Charge transfer with three strictly correlated electrons on 9 sites of a square lattice

A finite lattice model has three electrons, at most one per site. The sites are A (0,0), B (1,0), C (2,0), D (0,1), E (1,1), F (3,1), G (2,2), H (3,2), J (2,3):

  A B C
  D E   F
      G H
      J

The screened pair energy 100 exp(−r/2)/r is rounded to w = 61, 35, 18, 15, 9, 7, 7, 5 at squared distances r² = 1, 2, 4, 5, 8, 9, 10, 13. For 0 ≤ x ≤ 0.6 the mean occupations are ρ = A x, B 0.2, C 0.1 + x, D 0.25, E 0.25, F 0.35, G 0.6 − x, H 0.5, J 0.75 − x. A plan is a mixture of configurations (lists of occupied sites) with these means, and V(x) is the least mean repulsion of any plan.

The pair energies are
   B  C  D  E  F  G  H  J
A 61 18 61 35  7  9  5  5
B    61 35 61 15 15  9  7
C       15 35 35 18 15  7
D          61  7 15  7  9
E             18 35 15 15
F                35 61 15
G                   61 61
H                      35

Lower bounds. For a potential u on the sites, let c be the least of repulsion minus summed u over the 84 configurations. Averaging over a plan gives V(x) ≥ c + Σ u_i ρ_i(x), a line of slope u_A + u_C − u_G − u_J. Each u below is optimal at the stated x, and a configuration that attains c is in brackets.
1. At x = 0, u = (0, 8, 11, 8, 22, 36, 94, 62, 62) has c = 75 − 156 = −81 (AGH) and Σuρ = 156.7 − 145x, so V ≥ 75.7 − 145x.
2. At x = 0.6, u = (21, 46, 46, 20, 48, 28, 15, 8, 0) has c = 45 − 82 = −37 (ACG) and Σuρ = 53.6 + 52x, so V ≥ 16.6 + 52x.
3. Lines 1 and 2 cross at x = 0.3, where u = (1, 8, 5, 0, 22, 11, 35, 28, 11) has c = 45 − 41 = 4 (ACG) and Σuρ = 54.7 − 40x, so V ≥ 58.7 − 40x.
4. Lines 1 and 3 cross at x ≈ 0.16, where u = (0, 9, 15, 6, 23, 24, 70, 41, 44) has c = 51 − 94 = −43 (AFG) and Σuρ = 114.45 − 99x, so V ≥ 71.45 − 99x.
5. Lines 2 and 3 cross at x ≈ 0.46, where u = (12, 28, 22, 11, 39, 13, 15, 8, 0) has c = 45 − 49 = −4 (ACG) and Σuρ = 37.85 + 19x, so V ≥ 33.85 + 19x.
6. Lines 1 and 4 cross at x ≈ 0.09, where u = (0, 6, 12, 6, 20, 37, 90, 61, 60) has c = 51 − 127 = −76 (AFG) and Σuρ = 151.35 − 138x, so V ≥ 75.35 − 138x.
7. Lines 3 and 4 cross at x ≈ 0.22, where u = (0, 9, 15, 6, 23, 24, 52, 41, 26) has c = 51 − 76 = −25 (AFG) and Σuρ = 90.15 − 63x, so V ≥ 65.15 − 63x.
8. Lines 3 and 5 cross at x ≈ 0.42, where u = (1, 11, 5, 0, 22, 11, 32, 25, 8) has c = 45 − 38 = 7 (ACG) and Σuρ = 49.75 − 34x, so V ≥ 56.75 − 34x.
9. Lines 2 and 5 cross at x ≈ 0.52, where u = (21, 46, 32, 20, 48, 14, 15, 8, 0) has c = 45 − 68 = −23 (ACG) and Σuρ = 47.3 + 38x, so V ≥ 24.3 + 38x.
10. Lines 3 and 7 cross at x ≈ 0.28, where u = (0, 7, 13, 3, 21, 19, 47, 36, 23) has c = 45 − 60 = −15 (ACG) and Σuρ = 78.8 − 57x, so V ≥ 63.8 − 57x.
11. Lines 5 and 8 cross at x ≈ 0.43, where u = (12, 22, 16, 11, 33, 22, 24, 17, 0) has c = 45 − 52 = −7 (ACG) and Σuρ = 47.6 + 4x, so V ≥ 40.6 + 4x.
12. Lines 5 and 9 cross at x ≈ 0.50, where u = (20, 44, 30, 19, 47, 13, 15, 8, 0) has c = 45 − 65 = −20 (ACG) and Σuρ = 45.85 + 35x, so V ≥ 25.85 + 35x.

Upper bounds. At both ends, and wherever the highest line changes, a plan attains it:
x = 0: 0.25 EHJ + 0.2 FGJ + 0.15 BHJ + 0.15 DFG + 0.1 CGJ + 0.1 DGH + 0.05 BGJ costs 0.25·65 + 0.2·111 + 0.15·51 + 0.15·57 + 0.1·86 + 0.1·83 + 0.05·83 = 75.7.
Lines 1 and 6, x = 0.35/7 = 0.05: 0.25 DFG + 0.25 EHJ + 0.2 BHJ + 0.15 CGJ + 0.1 FGJ + 0.05 AGH costs 0.25·57 + 0.25·65 + 0.2·51 + 0.15·86 + 0.1·111 + 0.05·75 = 68.45.
Lines 6 and 4, x = 3.9/39 = 0.1: 0.25 DFG + 0.25 EHJ + 0.2 BHJ + 0.15 CGJ + 0.1 AFG + 0.05 CHJ costs 0.25·57 + 0.25·65 + 0.2·51 + 0.15·86 + 0.1·51 + 0.05·57 = 61.55.
Lines 4 and 7, x = 6.3/36 = 0.175: 0.2 BHJ + 0.175 AFG + 0.175 EHJ + 0.15 CDG + 0.125 CHJ + 0.1 DFG + 0.075 EFJ costs 0.2·51 + 0.175·51 + 0.175·65 + 0.15·48 + 0.125·57 + 0.1·57 + 0.075·48 = 54.125.
Lines 7 and 10, x = 1.35/6 = 0.225: 0.225 AFG + 0.2 BHJ + 0.15 CDG + 0.125 EFJ + 0.125 EHJ + 0.1 CDH + 0.075 CHJ costs 0.225·51 + 0.2·51 + 0.15·48 + 0.125·48 + 0.125·65 + 0.1·37 + 0.075·57 = 50.975.
Lines 10 and 3, x = 5.1/17 = 0.3: 0.25 CDH + 0.2 BHJ + 0.2 EFJ + 0.15 ACG + 0.15 AFG + 0.05 EHJ costs 0.25·37 + 0.2·51 + 0.2·48 + 0.15·45 + 0.15·51 + 0.05·65 = 46.7.
Lines 3 and 8, x = 1.95/6 = 0.325: 0.25 CDH + 0.225 EFJ + 0.2 BHJ + 0.15 ACG + 0.125 AFG + 0.025 ACH + 0.025 AEH costs 0.25·37 + 0.225·48 + 0.2·51 + 0.15·45 + 0.125·51 + 0.025·38 + 0.025·55 = 45.7.
Lines 8 and 11, x = 16.15/38 = 0.425: 0.25 CDH + 0.2 BFJ + 0.15 ACG + 0.125 ACH + 0.125 AEH + 0.125 EFJ + 0.025 AFG costs 0.25·37 + 0.2·37 + 0.15·45 + 0.125·38 + 0.125·55 + 0.125·48 + 0.025·51 = 42.3.
Lines 11 and 5, x = 6.75/15 = 0.45: 0.25 CDH + 0.2 BFJ + 0.15 ACG + 0.15 ACH + 0.1 AEH + 0.1 EFJ + 0.05 AEF costs 0.25·37 + 0.2·37 + 0.15·45 + 0.15·38 + 0.1·55 + 0.1·48 + 0.05·60 = 42.4.
Lines 5 and 12, x = 8/16 = 0.5: 0.25 CDH + 0.2 BFJ + 0.15 ACH + 0.15 AEF + 0.1 ACG + 0.05 ACJ + 0.05 AEH + 0.05 CEH costs 0.25·37 + 0.2·37 + 0.15·38 + 0.15·60 + 0.1·45 + 0.05·30 + 0.05·55 + 0.05·65 = 43.35.
Lines 12 and 9, x = 1.55/3 = 31/60: 13/60 CDH + 11/60 ACH + 11/60 AEF + 1/6 BFJ + 1/12 ACG + 1/15 ACJ + 1/15 CEH + 1/30 BDH costs (13/60)·37 + (11/60)·38 + (11/60)·60 + (1/6)·37 + (1/12)·45 + (1/15)·30 + (1/15)·65 + (1/30)·51 = 659/15.
Lines 9 and 2, x = 7.7/14 = 0.55: 0.25 ACH + 0.15 AEF + 0.15 CDH + 0.1 ACJ + 0.1 BDF + 0.1 BFJ + 0.1 CEH + 0.05 ACG costs 0.25·38 + 0.15·60 + 0.15·37 + 0.1·30 + 0.1·57 + 0.1·37 + 0.1·65 + 0.05·45 = 45.2.
x = 0.6: 0.35 ACH + 0.2 BDF + 0.15 ACJ + 0.15 CEH + 0.1 AEF + 0.05 CDF costs 0.35·38 + 0.2·57 + 0.15·30 + 0.15·65 + 0.1·60 + 0.05·57 = 47.8.
Mixing neighbouring plans attains it in between, so V is exact throughout. Its greatest sag below its end-to-end chord is 15.05, and relative to that the largest gap was 96% with 2 lines, 21% with 3, 14% with 4, 9.8% with 5 or 6, 3.8% with 7, 2.5% with 8, 2.2% with 9, 1.8% with 10 and 0.28% with 11.

At a kink two potentials are optimal, so their difference stops a combination of counts n from fluctuating:
x | slope | in every optimal plan
0.05 | −145 → −138 | 3n(CF) + 2n(A) + n(H) − 2n(G) = 1, and also n(CFH) = 1
0.1 | −138 → −99 | 23n(GH) + 19n(J) + 16n(F) + 3n(AD) = 42, and also n(FJ) = 1
0.175 | −99 → −63 | n(GJ) = 1
0.225 | −63 → −57 | 5n(A) + 3n(BCE) + 2n(DJ) = 5, and also n(ABCE) = 1
0.3 | −57 → −40 | 9n(ABE) + 5n(D) − 4n(GJ) = 5, and also n(DGJ) = 1
0.325 | −40 → −34 | n(B) − n(GHJ) = −1
0.425 | −34 → 4 | n(GHJ) = 1
0.45 | 4 → 19 | 5n(BCE) + 3n(ADJ) = 8
0.5 | 19 → 35 | 2n(B) + n(ACDE) = 2
31/60 | 35 → 38 | n(BC) − n(GHJ) = 0
0.55 | 38 → 52 | n(CF) = 1
For any bias b between −138 and −99, V(x) − bx is least at x = 0.1.